Free energy of the three-level solid-on-solid model on the honeycomb lattice

The infinite honeycomb lattice has sites A and B in each cell (x,y). The bonds are A–B, A–B(−1,0), A–B(0,−1) and their translates, where a bare letter means cell 0. Each site has a height h = 0 to 2, with steps gᵢⱼ = |hᵢ − hⱼ|, and eᵢ is 1 at either wall (h = 0 or 2) and 0 between them. The Boltzmann weight has a factor (1/2)^gᵢⱼ for each bond and (2/3)^eᵢ for each site. Z sums these weights on a box of N sites with free boundaries. Bound p = lim (ln Z)/N, which is −βf per site.

Bounds are rounded outwards (lower ones down, upper ones up). Gaps and percentages come from the printed numbers.

Give the states 0, 1, 2 independent probabilities (1/10, 4/5, 1/10) on every site. By Gibbs–Bogoliubov, p is at least any state's entropy plus its mean log weight, here 0.6390 + (27/50) ln(1/2) + (1/5) ln(2/3), so p ≥ 0.1836.

Order the sites by y, then x, then letter, and write the weight as a product of one factor W per site, which depends on that site and on a few earlier ones, its shield. Summing over the last site turns its W into a number R(shield), and so on backwards, so each site multiplies Z by between min R and max R. Moving a positive factor from some sites in one W to their translates in another leaves p unchanged, and can make R more even. Each site is numbered 0, and its shield 1, 2, … is the first k of its list, but always includes those before the semicolon, with which it interacts.
A: B(−1,0), B(0,−1); B(1,−1), B(2,−1), B(3,−1), B(−2,0), B(4,−1)
B: A; B(1,−1), B(−1,0), B(2,−1), B(3,−1), B(−2,0), B(4,−1)
Shield states are listed up to reflecting the heights.

With nothing moved, only the sites that interact with site 0 matter.
A: W = (1/2)^(g₀₁ + g₀₂) · (2/3)^e₀, so R(00) = 2/3 + 1/4 + 1/24 = 23/24, R(01) = R(10) = 1/3 + 1/2 + 1/12 = 11/12, R(02) = 2×1/6 + 1/4 = 7/12, R(11) = 2×1/6 + 1 = 4/3.
B: W = (1/2)^g₀₁ · (2/3)^e₀, so R(0) = 2/3 + 1/2 + 1/6 = 4/3, R(1) = 2×1/3 + 1 = 5/3.
Hence 7/12 × 4/3 ≤ e^(2p) ≤ 4/3 × 5/3, and −0.126 ≤ p ≤ 0.400.

At k = 1, move factors from 1 of A to 0 of B; 2 of A to 0 of B and 1 of B to 0 of A.
A: W = (1/2)^(g₀₁ + g₀₂) · (2/3)^(2e₀ − e₁ − e₂), so R(00) = 1 + 9/16 + 1/16 = 13/8, R(01) = R(10) = 1/3 + 3/4 + 1/12 = 7/6, R(02) = 2×1/4 + 9/16 = 17/16, R(11) = 2×1/9 + 1 = 11/9.
B: W = (1/2)^g₀₁ · (2/3)^(3e₀ − e₁), so R(0) = 4/9 + 3/4 + 1/9 = 47/36, R(1) = 2×4/27 + 1 = 35/27.
Hence 17/16 × 35/27 ≤ e^(2p) ≤ 13/8 × 47/36, and 0.160 ≤ p ≤ 0.377.

At k = 2, move factors from 1 of A to 0 of B; 2 of A to 0 of B; 1 of B to 0 of A; 2 of B to 0 of B and 1,2 of A to 0,2 of B.
A: W = (1/2)^(g₀₁ + g₀₂) · (2/3)^e₀ · (33/25)^(e₁ + e₂) · (13/20)^e₀ · (11/9)^g₁₂, so R(00) = 0.755 + 0.436 + 0.047 = 1.238, R(01) = R(10) = 0.350 + 0.807 + 0.087 = 1.244, R(02) = 2×0.282 + 0.651 = 1.215, R(11) = 2×0.1083 + 1 ≈ 1.217.
B: W = (1/2)^g₀₁ · (2/3)^e₀ · (25/33)^(2e₀) · (20/13)^e₁ · (19/22)^(e₀ − e₂) · (9/11)^g₀₂, so R(00) = 0.5886 + 0.7287 + 0.0985 ≈ 1.416, R(01) = 0.416 + 0.769 + 0.104 = 1.289, R(02) = 0.394 + 0.729 + 0.147 = 1.270, R(10) = 0.1913 + 0.9474 + 0.1281 ≈ 1.267, R(11) = 2×0.135 + 1 = 1.270.
Hence, rounding outwards, 1.214 × 1.266 ≤ e^(2p) ≤ 1.244 × 1.416, and 0.214 ≤ p ≤ 0.284.

At k = 3, move factors from 1 of A to 0 of B; 2 of A to 0 of B; 1 of B to 0 of A; 2 of B to 0 of B; 1,2 of A to 0,2 of B and 1,2 of B to 0,3 of A.
A: W = (1/2)^(g₀₁ + g₀₂) · (2/3)^e₀ · (13/10)^(e₁ + e₂) · (7/10)^e₀ · (11/9)^g₁₂ · (18/19)^g₀₃, so R(000) = 1.233, R(001) = 1.216, R(002) = 1.157, R(010) = R(100) = 1.207, R(011) = R(101) = 0.351 + 0.794 + 0.088 = 1.233, R(012) = R(102) = 1.178, R(020) = R(022) = 0.295 + 0.598 + 0.264 = 1.157, R(021) = 1.189, R(110) = 1.169, R(111) = 1.221.
B: W = (1/2)^g₀₁ · (2/3)^e₀ · (10/13)^(2e₀) · (10/7)^e₁ · (19/21)^(e₀ − e₂) · (9/11)^g₀₂ · (19/18)^g₁₂, so R(000) = R(001) = R(002) = 0.564 + 0.646 + 0.094 = 1.304, R(010) = R(011) = R(012) = 0.440 + 0.754 + 0.110 = 1.304, R(020) = R(021) = R(022) = 0.420 + 0.720 + 0.157 = 1.297, R(100) = R(101) = R(102) = 0.208 + 0.955 + 0.139 = 1.302, R(110) = R(111) = 2×0.146 + 1 = 1.292.
Hence, rounding outwards, 1.156 × 1.292 ≤ e^(2p) ≤ 1.234 × 1.305, and 0.200 ≤ p ≤ 0.239.

Next, arbitrary moved factors are optimized for each side separately, the lower one by a local search. The upper bound is then the Markov entropy decomposition, which replaces the entropy per site by that of a site given its shield. Gaps are relative to Δ = p + 0.0959, the gain over uniformly random states, which is 0.322 at the midpoint of the best bounds.
k | shield states | p ≥ | p ≤ | gap/Δ | time
1 | 7 | 0.212 | 0.279 | 21% | 0.1 s
2 | 10 | 0.221 | 0.239 | 5.6% | 0.2 s
3 | 28 | 0.2245 | 0.2293 | 1.5% | 0.2 s
4 | 82 | 0.22590 | 0.22629 | 0.12% | 0.2 s
5 | 244 | 0.22594 | 0.22627 | 0.10% | 0.3 s
6 | 730 | 0.226051 | 0.226081 | 0.0093% | 1 s
7 | 2,188 | 0.226054 | 0.226078 | 0.0075% | 8 s

Adding B(2,−1) for A and B(2,−1) for B at k = 4 divides the gap by 12, while adding B(3,−1) for A and B(3,−1) for B at k = 5 removes 15% of it. The Bethe approximation, 0.22588, lies 0.054% of Δ below the best lower bound. At k = 5, the upper bound is 0.400 with nothing moved, 0.2783 with one-site factors, 0.22663 with pairs and 0.22627 with triples, as with all factors.

The local distribution that attains the k = 7 upper bound has, uncertified, ⟨gᵢⱼ⟩ = 0.380 and ⟨eᵢ⟩ = 0.291, against 0.360 and 0.200 in the product state. With the weight (2/3)^(eᵢ) changed to w^(eᵢ), w = 100/153 gives p ≤ 0.220386 and w = 17/25 gives p ≤ 0.231932. As p is convex in ln w, with slope ⟨eᵢ⟩, chords to p ≥ 0.226054 prove 0.286 ≤ ⟨eᵢ⟩ ≤ 0.297, averaged over sites.